The magnetization curve of the spin-½ XXZ J₁–J₃ chain

Each site n ∈ ℤ has a spin Sₙ of length ½ (ħ = 1), and

H = H₀ − h Sᶻ_total, with H₀ = Σₙ [SˣₙSˣₙ₊₁ + SʸₙSʸₙ₊₁ + 1.5 SᶻₙSᶻₙ₊₁ + 2 (SˣₙSˣₙ₊₃ + SʸₙSʸₙ₊₃) + 3 SᶻₙSᶻₙ₊₃].

Bound M, the ground state's Sᶻ per site, for h ≥ 0.

Bounds on energies, M and h are rounded outwards (lower ones down, upper ones up). Widths come from the printed bounds.

Let e(h) be the ground-state energy per site. At h = 2.4, the translates of

K = 0.6 (Sˣ₁Sˣ₂ + Sʸ₁Sʸ₂) − 0.2 (Sˣ₂Sˣ₃ + Sʸ₂Sʸ₃) + 0.6 (Sˣ₃Sˣ₄ + Sʸ₃Sʸ₄) + 0.9 Sᶻ₁Sᶻ₂ − 0.3 Sᶻ₂Sᶻ₃ + 0.9 Sᶻ₃Sᶻ₄ + 2 (Sˣ₁Sˣ₄ + Sʸ₁Sʸ₄) + 3 Sᶻ₁Sᶻ₄ − 1.2 Sᶻ₁ − 1.2 Sᶻ₄

add up to H. The sectors of K begin at 2.325 for total Sᶻ = −2 (1 state), −1.848 for −1 (4), −1.872 for 0 (6), −(42 + √1105)/40 ≈ −1.88104 for 1 (4) and −0.075 for 2 (1). So e(2.4) ≥ −1.882.

Below, L ≤ e comes in the same way from clusters of up to eleven spins, with optimized weights. These are separate certificates, which are not printed, and L(2.4) = −1.401 improves on the bound from K. A matrix-product state with ⟨H₀⟩ ≤ ε and magnetization m (both rounded safely) gives e ≤ U = ε − hm, rounded up. Reversing all spins shows that M ≥ 0 for h > 0. A ground state at h is a trial state at h′, so (h′ − h)M ≤ U(h) − L(h′), and the best h′ on each side gives the last column. A cluster certificate proves M = 0.5 for h > 7.501.

h | ε | m | U | L | proved M
0 | −1.3239 | 0 | −1.3239 | −1.358 | within ±0.032
0.6 | −1.3239 | 0 | −1.3239 | −1.36 | 0 to 0.043
1.2 | −1.3239 | 0 | −1.3239 | −1.367 | 0 to 0.065
1.8 | −1.3239 | 0 | −1.3239 | −1.38 | 0 to 0.097
2.4 | −1.3239 | 0 | −1.3239 | −1.401 | 0 to 0.16
3 | −1.0188 | 0.1178 | −1.3722 | −1.44 | 0.005 to 0.20
3.6 | −0.8896 | 0.157 | −1.4548 | −1.511 | 0.04 to 0.24
4.2 | −0.7372 | 0.196 | −1.5604 | −1.608 | 0.10 to 0.27
4.8 | −0.5518 | 0.2372 | −1.6903 | −1.735 | 0.14 to 0.31
5.4 | −0.3271 | 0.2812 | −1.8455 | −1.879 | 0.19 to 0.35
6 | −0.0552 | 0.3289 | −2.0286 | −2.061 | 0.24 to 0.39
6.6 | 0.2709 | 0.3806 | −2.241 | −2.259 | 0.30 to 0.44
7.2 | 0.6735 | 0.4389 | −2.4865 | −2.503 | 0.37 to 0.49
7.8 | 1.125 | 0.5 | −2.775 | −2.775 | 0.5

The trial states stay at m ≈ 0 from h = 0 to 2.4, but with U − L up to 0.0771 there, M is held only loosely. The trial state at h = 0 has, averaged over n, ⟨SˣₙSˣₙ₊₁ + SʸₙSʸₙ₊₁⟩ = −0.078, ⟨SᶻₙSᶻₙ₊₁⟩ = −0.193, ⟨SˣₙSˣₙ₊₃ + SʸₙSʸₙ₊₃⟩ = −0.161 and ⟨SᶻₙSᶻₙ₊₃⟩ = −0.212.

At h = 1.2, the rows 0 and 2.4 give (−1.358 + 1.3239)/1.2 ≤ M ≤ (−1.3239 + 1.401)/1.2. That interval depends on the cluster as follows. The row S₁…S₄ beats the −1.882 of K on the same cluster, because K has simple weights in place of the optimal ones.

cluster | L(0) | L(2.4) | M(1.2) | width, as a part of saturation | time
S₁…S₄ | −1.837 | −1.873 | 0 to 0.46 | 92% | 0.08 s
S₁…S₅ | −1.827 | −1.833 | 0 to 0.43 | 86% | 0.09 s
S₁…S₆ | −1.826 | −1.826 | 0 to 0.42 | 84% | 0.1 s
S₁…S₇ | −1.425 | −1.488 | 0 to 0.14 | 28% | 0.4 s
S₁…S₈ | −1.395 | −1.46 | 0 to 0.12 | 24% | 2 s
S₁…S₉ | −1.381 | −1.443 | 0 to 0.100 | 20% | 3 s
S₁…S₁₀ | −1.373 | −1.418 | 0 to 0.079 | 16% | 46 s
up to 11 spins | −1.358 | −1.401 | 0 to 0.065 | 13% | 27 s

The rounded table can't prove an exactly flat plateau, but it limits how wide one can be. A state of magnetization M has ⟨H₀⟩ ≥ L + hM for every row of the first table. To be a ground state it must lie at or below every trial energy, which is possible only between the fields listed here for chosen values of M.

M | ⟨H₀⟩ ≥ | lowest h | highest h
0 | −1.358 | 0 | (−1.0188 + 1.358)/0.1178 ≤ 2.88
1/6 | −0.908 | (−0.908 + 1.3239)/(1/6) ≥ 2.49 | (−0.5518 + 0.908)/(0.2372 − 1/6) ≤ 5.06
1/4 | −0.529 | (−0.529 + 0.8896)/(0.25 − 0.157) ≥ 3.87 | (−0.0552 + 0.529)/(0.3289 − 0.25) ≤ 6.01